Quantum Max Cut on a graph with 11 vertices and 14 edges

On 11 qubits, hᵢⱼ = (1 − SWAPᵢⱼ)/2 projects on a singlet. Bound the top eigenvalue λ of Σ hᵢⱼ over the 14 edges 1–2, 1–11, 2–3, 3–4, 3–5, 4–5, 5–6, 5–9, 6–7, 7–8, 7–10, 8–9, 9–10, 10–11.

Bounds are rounded outwards (lower ones down, upper ones up). Percentages come from the printed bounds, and the share of λ that the matching achieves is rounded down.

Any state's score bounds λ from below. A maximum cut, {1,3,5,6,8,10} | {2,4,7,9,11}, misses 3–5, 5–6, and scores 12/2 as a product state. Singlets on the matching 1–11, 3–4, 5–6, 7–10, 8–9 leave 1/4 on the other edges, and score 5 + 9/4 = 7.25.

From above, a star of d edges has Σh ≤ (d+1)/2, so the positive parts of 2⟨h⟩ − 1 form a fractional matching. Its dual, yᵢ + yⱼ ≥ 1 with y = 1/2 on every vertex, gives λ ≤ (14 + 5.5)/2 = 9.75.

Squares of Hermitian operators are nonnegative, and expand by h² = h and {hᵢⱼ, hᵢₖ} = (hᵢⱼ + hᵢₖ − hⱼₖ)/2.
  (3 − 2(h₁,₂ + h₂,₃))² = 9 − 6(h₁,₂ + h₂,₃) − 2h₁,₃, weight 7
  (5 − 4h₅,₆ − 2h₆,₇)² = 25 − 20h₅,₆ − 12h₆,₇ − 4h₅,₇, weight 1
  (5 − 2h₆,₇ − 3(h₇,₈ + h₇,₁₀))² = 25 − 10h₆,₇ − 13.5(h₇,₈ + h₇,₁₀) − 3(h₆,₈ + h₆,₁₀) − 4.5h₈,₁₀, weight 3
  (2 − (h₅,₉ + h₈,₉ + h₉,₁₀))² = 4 − 2(h₅,₉ + h₈,₉ + h₉,₁₀) − 0.5(h₅,₈ + h₅,₁₀ + h₈,₁₀), weight 21
  (3 − 2(h₁,₁₁ + h₁₀,₁₁))² = 9 − 6(h₁,₁₁ + h₁₀,₁₁) − 2h₁,₁₀, weight 7
  (3 − 2(h₃,₄ + h₃,₅ + h₄,₅))² = 9 − 6(h₃,₄ + h₃,₅ + h₄,₅), weight 7
The weighted sum is ≥ 0, with constant 7×9 + 25 + 3×25 + 21×4 + 7×9 + 7×9 = 373. Dropping non-edges, each coefficient of −h should reach 42:
  1–2: 7×6 = 42
  1–11: 7×6 = 42
  2–3: 7×6 = 42
  3–4: 7×6 = 42
  3–5: 7×6 = 42
  4–5: 7×6 = 42
  5–6: 20, short by 22
  5–9: 21×2 = 42
  6–7: 12 + 3×10 = 42
  7–8: 3×13.5 = 40.5, short by 1.5
  7–10: 3×13.5 = 40.5, short by 1.5
  8–9: 21×2 = 42
  9–10: 21×2 = 42
  10–11: 7×6 = 42
Since h ≤ 1, λ ≤ (373 + 25)/42 < 9.4762.

Diagonalization certifies 8.4935 ≤ λ ≤ 8.4936. Measured from the lower end, the stars are 15% off and these squares 12%. At level k of a hierarchy, a semidefinite program finds the best sum of squares of degree-k polynomials in Paulis or swaps:
  Pauli level 1 (55 moments): λ ≤ 11.9427, 41% off
  swap level 1 (1045 moments, 0.5 s): λ ≤ 8.7346, 2.8% off
  Pauli level 2 (1045 moments, 0.8 s): λ ≤ 8.5775, 0.99% off
  swap level 1 plus products of two edges (2982 moments, 10 s): λ ≤ 8.4978, 0.051% off

Uncertified ⟨h⟩ at swap level 1 (in brackets, the top eigenstate): 0.64 (0.59) on 1–2, 0.78 (0.82) on 1–11, 0.78 (0.79) on 2–3, 0.57 (0.54) on 3–4, 0.30 (0.30) on 3–5, 0.60 (0.55) on 4–5, 0.72 (0.79) on 5–6, 0.46 (0.36) on 5–9, 0.58 (0.41) on 6–7, 0.66 (0.72) on 7–8, 0.63 (0.67) on 7–10, 0.73 (0.72) on 8–9, 0.64 (0.68) on 9–10, 0.63 (0.52) on 10–11. The relaxation puts 17.606 on the 55 pairs within {1…11}, where a total spin ≥ 1/2 allows (11 − 1)(11 + 3)/8 = 17.5. That constraint alone gives 8.7305, closing 2% of the gap. Summed before rounding, the relaxation puts 3.150 on 5–6, 5–9, 6–7, 7–8, 8–9, whose top eigenvalue is ≈ 3.118. That constraint alone gives 8.7298, closing 2% of the gap.

By the printed squares alone, the matching achieves 7.25/9.4762 ≥ 76.5% of λ. With an integral matching the star formula would read (14 + 5)/2 = 9.5, and the squares prove that too.